Two proposed lower bounds for one electron and charges 1 and 1/2 at R = 4.2

In atomic units and in the continuum, h = −∇²/2 − 1/r₁ − 1/(2r₂), with the centres fixed 4.2 apart. E is its lowest level.
Test these claims.
(a) By Teller's theorem the total energy, with the repulsion (1/2)/4.2, is at least that of the separated parts, so E ≥ −1/2 − (1/2)/4.2.
(b) Each centre binds the electron by at most its own 1s energy, so E ≥ −1/2 − 1/8.

Final and intermediate bounds are rounded outwards (lower ones down, upper ones up), with their coefficients and those of P rounded in the safe direction. The gap comes from the printed bounds.

1. A bound that holds. Put ξ = (r₁ + r₂)/4.2, η = (r₂ − r₁)/4.2, x = (1 − η)/2 and ψ = (ξ + c)^σ·e^(βη − pξ)P(x), with σ = 6.3/(2p) − 1. Then hψ/ψ + 2p²/4.2² = (GP/P − f)/(2r₁r₂), where y = 1/(ξ + c),
f = σ[2pc + σ + 1 − 2(p(c² − 1) + cσ)y + (σ − 1)(c² − 1)y²] and GP = x(1 − x)(4(p² − β²)P + 4βP′ − P″) + (1 − 2x)((2β − 2.1)P − P′).
By Barta's inequality, P > 0 and GP ≥ P·max f prove that h is at least −2p²/R², with R the distance between the centres. P comes from the power series, and a polynomial is nonnegative on [0, 1] if its coefficients' running sums are.
At p = 2.37, σ = 6.3/4.74 − 1 ≈ 0.32911, and c = 0.9 gives f ≤ 1.842 + 0.102y + 0.042y² ≤ 1.908 for 0 < y ≤ 1/1.9.
With β = 1.6, P = 1 − 0.81x + 0.97x² + 0.25x³ + 0.92x⁴ + 1.08x⁵ has GP − 1.908P = 0.002 − 0.00192x + 0.036284x² + 0.093128x³ + 0.054768x⁴ + 48.703852x⁵ − 34.979584x⁶ − 13.205808x⁷, with running sums 0.002, 0.00008, 0.036364, 0.129492, 0.18426, 48.888112, 13.908528, 0.70272.
So E ≥ −2·2.37²/4.2² = −6241/9800 ≥ −0.6369.

2. A trial state. Take e^(−2.2ξ)Y with Y = 1 + 1.6η + 2η² + 1.6η³ + 0.6η⁴. The volume element is (ξ² − η²)dξ dη. So for charges Z₁ and Z₂ and a decay rate w in ξ, ⟨h⟩ = 2⟨w²(ξ² − 1) + (1 − η²)Y′²/Y² − R(Z₁ + Z₂)ξ − R(Z₁ − Z₂)η⟩/(R²⟨ξ² − η²⟩), with separate averages over ξ and η. The weight e^(−4.4ξ) on ξ > 1 gives ⟨ξ⟩ = 27/22 and ⟨ξ²⟩ = 377/242. Also
Y² = 1 + 3.2η + 6.56η² + 9.6η³ + 10.32η⁴ + 8.32η⁵ + 4.96η⁶ + 1.92η⁷ + 0.36η⁸ and (1 − η²)Y′² = 2.56 + 12.8η + 28.8η² + 33.28η³ + 10.88η⁴ − 23.04η⁵ − 36.48η⁶ − 23.04η⁷ − 5.76η⁸.
The weight Y² has mean 15748/2625 on |η| < 1, and gives ⟨η⟩ = 2880/3937, ⟨η²⟩ ≈ 0.61732 and ⟨(1 − η²)Y′²/Y²⟩ = 5568/3937. So
⟨h⟩ ≈ 2(2.2²·0.5579 + 1.4143 − 6.3·1.2273 − 2.1·0.73152)/(4.2²(1.5579 − 0.61732)), and ⟨h⟩ ≤ −0.6212.

3. The claims.
(a) comes to −0.6191 (rounded down), and is false: the trial state lies at least 0.0021 below it. Teller's theorem is about the Thomas–Fermi functional, not the Schrödinger equation.
(b) comes to −0.625, which the bounds here don't decide. The argument fails. Each 1s energy uses the whole kinetic energy, and h has it only once.

Result: −0.6369 ≤ E ≤ −0.6212. The gap is 2.5% of the trial state's total binding, 0.6212.